²⁴O in the d5/2–s1/2–d3/2 shell model with a quadrupole force, spin 1

²⁴O is modelled as eight neutrons outside an inert ¹⁶O core, in the finite basis of the orbits 0d5/2, 1s1/2 and 0d3/2 at ε = 0, 0.9 and 5.1 MeV. They interact only through the force −0.2 MeV·(r₁r₂/b²)² P₂(cos θ₁₂) between distinct nucleons, for oscillator orbitals of length b. Bound E, the lowest of the 12 levels with spin I = 1.

Bounds are rounded outwards (lower ones down, upper ones up). Gaps come from the printed numbers.

Diagonal elements of the interaction V, in MeV:
d5/2–d5/2, J = 0, 2, 4: −0.56, −0.06, 0.28
d5/2–s1/2, J = 2, 3: −0.08, 0.40
d5/2–d3/2, J = 1…4: −0.35, −0.04, 0.40, −0.08
s1/2–s1/2, J = 0: 0
s1/2–d3/2, J = 1, 2: 0.40, 0.08
d3/2–d3/2, J = 0, 2: −0.49, 0.29
Between J = 0 pairs in d5/2, s1/2, d3/2, V ≈ [−0.56, −0.69, −0.17; −0.69, 0, −0.57; −0.17, −0.57, −0.49].

Average over all determinants of (d5/2)⁶ (s1/2)². Pair counts times means of the unrounded V are 15·0.112 for d5/2–d5/2 and 12·0.200 for d5/2–s1/2, with a mean of 0 for the other pair. With Σε = 1.8, this centroid, taken without regard to spin, is 5.88.

H is the sum over 28 pairs of V + (ε₁ + ε₂)/7, whose lowest eigenvalues are at least −1.052 (J = 0), −0.618 (J = 2), 0.042 (J = 2) and 0.161 (J = 4). So E ≥ 28·(−1.052) ≥ −29.46. By Yang's bound one pair state holds at most 8·6/(2·12) = 2 pairs, so filling the multiplets gives E ≥ 2·(−1.052) + 10·(−0.618) + 10·0.042 + 6·0.161 ≥ −6.90.

Minimizing ⟨H⟩ over two-body density matrices that obey necessary conditions gives a lower bound. Coupled to good angular momentum, the matrix has 30 entries, with ⟨I²⟩ = 2 (which fixes the spin only on average). D, Q and G require ⟨O†O⟩ ≥ 0 for O = aa, a†a† and a†a, and T1 and T2 require ⟨O†O + OO†⟩ ≥ 0 for a†a†a† and a†a†a, in blocks labelled by the rank of O. Where a row's optimum clearly violates a block not yet imposed, one is named.
conditions | blocks, largest size | E ≥ | gap | violated eigenvalue | time
D | 5, 5 | −9.92 | 1470% | G(1): −7.5 | 20 ms
DQ | 10, 5 | 5.75 | 274% | G(2): −0.060 | 30 ms
DG | 11, 8 | 5.99 | 256% | Q(0): −0.015 | 60 ms
DQG | 16, 8 | 6.18 | 241% | T2(3/2): −0.013 | 60 ms
+T1 | 22, 10 | 6.18 | 241% | T2(1/2): −0.0088 | 80 ms
+T2 | 29, 32 | 6.23 | 237% | – | 0.2 s
From above, diagonalization (72 states, 20 ms) gives 9.34. So 6.23 ≤ E ≤ 9.34 MeV, with the lower bound from the +T2 row, whose own certificate isn't printed. Gaps to that upper bound are shares of 1.31 MeV, the depth of V's lowest eigenvalue.

In the trial state, the DQG certificate's squares make up its gap of 3.16 MeV (Q 66%, G 34%, D under 1%). Of its 6 G blocks, these matter most. Listed, from unrounded values, are the lowest eigenvalue at the DQ optimum, the MeV lost if the block is dropped, its squares' value in the trial state, and the main transitions in its leading square.
block | eigenvalue | loss | value | transitions
(1) | −0.05 | 0.20 | 1.04 | 96% d3/2→d5/2
(2) | −0.06 | 0.12 | 0.04 | 63% d3/2→d5/2, 34% d3/2→s1/2

The orbits' occupations (uncertified), and the number of pairs in the fullest J = 0 state:
optimum | d5/2 | s1/2 | d3/2 | pairs
DQ | 5.89 | 1.92 | 0.19 | 1.12
DQG | 5.91 | 1.97 | 0.12 | 0.99
+T1 | 5.90 | 1.97 | 0.12 | 0.99
+T2 | 5.90 | 1.97 | 0.13 | 0.99
diagonalization | 5.94 | 1.02 | 1.03 | 0.98

With ⟨H⟩ ≤ 9.34 added, the last rung proves that the lowest state has, on average, 5.00 to 6.00 nucleons in d5/2, 0.69 to 2.00 in s1/2 and 0.09 to 1.37 in d3/2.